Certified correlations of the spin-½ XX chain

Each site n ∈ ℤ has a spin Sₙ of length ½ (ħ = 1), and

H = Σₙ [−(SˣₙSˣₙ₊₁ + SʸₙSʸₙ₊₁)].

Bound the mean of O = SˣₙSˣₙ₊₃ + SʸₙSʸₙ₊₃, averaged over n, in every ground state, and then other correlations.

Bounds are rounded outwards (lower ones down, upper ones up). Widths come from the printed bounds.

The spectrum of O runs from −0.5 to 0.5. A matrix-product state of bond dimension χ = 48 has energy at most U = −0.3183 per site. A ground state of H is a trial state for H + tΣₙO, so if that operator's energy is at least L(t), then t⟨O⟩ ≥ L(t) − U.

For t = 0.25, that operator is the sum of the translates of

K = −0.15 (Sˣ₁Sˣ₂ + Sʸ₁Sʸ₂) − 0.35 (Sˣ₂Sˣ₃ + Sʸ₂Sʸ₃) − 0.35 (Sˣ₃Sˣ₄ + Sʸ₃Sʸ₄) − 0.15 (Sˣ₄Sˣ₅ + Sʸ₄Sʸ₅) + 0.125 (Sˣ₁Sˣ₄ + Sʸ₁Sʸ₄) + 0.125 (Sˣ₂Sˣ₅ + Sʸ₂Sʸ₅).

The sectors of K begin at −0.296 for total Sᶻ = ±½, −0.248 for ±3/2 and 0 for ±5/2. So ⟨O⟩ ≥ (−0.296 + 0.3183)/0.25 ≥ 0.089.

For t = −0.5, take

K = −0.25 (Sˣ₁Sˣ₂ + Sʸ₁Sʸ₂) − 0.25 (Sˣ₂Sˣ₃ + Sʸ₂Sʸ₃) − 0.25 (Sˣ₃Sˣ₄ + Sʸ₃Sʸ₄) − 0.25 (Sˣ₄Sˣ₅ + Sʸ₄Sʸ₅) − 0.25 (Sˣ₁Sˣ₄ + Sʸ₁Sʸ₄) − 0.25 (Sˣ₂Sˣ₅ + Sʸ₂Sʸ₅).

The sectors of K begin at −√14/8 ≈ −0.468 for total Sᶻ = ±½, −0.306 for ±3/2 and 0 for ±5/2. So ⟨O⟩ ≤ (−0.468 + 0.3183)/(−0.5) ≤ 0.300.

Averaged over translations, any state's density matrix on S₁…S₇ has equal marginals on its first and last six spins. Minimizing the energy over all such matrices, at round values of t picked with hindsight from the optimization below, gives:

t | L(t) | ⟨O⟩
−1 | −0.588 | ≤ 0.270
−0.5 | −0.446 | ≤ 0.256
−0.2 | −0.3700 | ≤ 0.259
0.1 | −0.3082 | ≥ 0.101
0.2 | −0.2925 | ≥ 0.129
0.5 | −0.327 | ≥ −0.018

With t optimized for each side, and shown rounded, the interval closes as follows. Each row rests on separate certificates, which are not printed. Widths are fractions of the operator's spectral range.

cluster | L(0) | best t (lower, upper) | ⟨O⟩ | width | time
S₁…S₄ | −0.354 | 0.1487, −1.68 | 0.077 to 0.375 | 30% | 0.05 s
S₁…S₅ | −0.334 | 0.213, −0.41 | 0.128 to 0.297 | 17% | 0.06 s
S₁…S₆ | −0.334 | 0.21, −0.41 | 0.128 to 0.297 | 17% | 0.1 s
S₁…S₇ | −0.3267 | 0.23, −0.34 | 0.130 to 0.253 | 12% | 0.2 s

Without any U, S₁…S₇ allows −0.354 to 0.354; with U = −0.24999 (χ = 1), −0.123 to 0.322; with U = −0.31249 (χ = 2), 0.107 to 0.266.

The same method bounds other means. The last two columns, from the density matrix that gives L(0) and from the trial state, are uncertified.

operator | spectral range | proved on S₁…S₇ | width | at L(0) | trial state
SᶻₙSᶻₙ₊₁ | 0.5 | −0.135 to −0.076 | 12% | −0.107 | −0.101
SᶻₙSᶻₙ₊₂ | 0.5 | −0.037 to 0.041 | 16% | 0.000 | 0.000
SˣₙSˣₙ₊₂ + SʸₙSʸₙ₊₂ | 1 | 0.155 to 0.261 | 11% | 0.213 | 0.203
SᶻₙSᶻₙ₊₃ | 0.5 | −0.054 to 0.013 | 13% | −0.018 | −0.011
SˣₙSˣₙ₊₃ + SʸₙSʸₙ₊₃ | 1 | 0.130 to 0.253 | 12% | 0.197 | 0.172
SˣₙSˣₙ₊₄ + SʸₙSʸₙ₊₄ | 1 | 0.097 to 0.256 | 16% | 0.182 | 0.146
SᶻₙSᶻₙ₊₅ | 0.5 | −0.056 to 0.025 | 16% | −0.018 | −0.004
SˣₙSˣₙ₊₅ + SʸₙSʸₙ₊₅ | 1 | 0.080 to 0.254 | 17% | 0.197 | 0.132

The signs of ⟨SᶻₙSᶻₙ₊₂⟩, ⟨SᶻₙSᶻₙ₊₃⟩ and ⟨SᶻₙSᶻₙ₊₅⟩ stay open.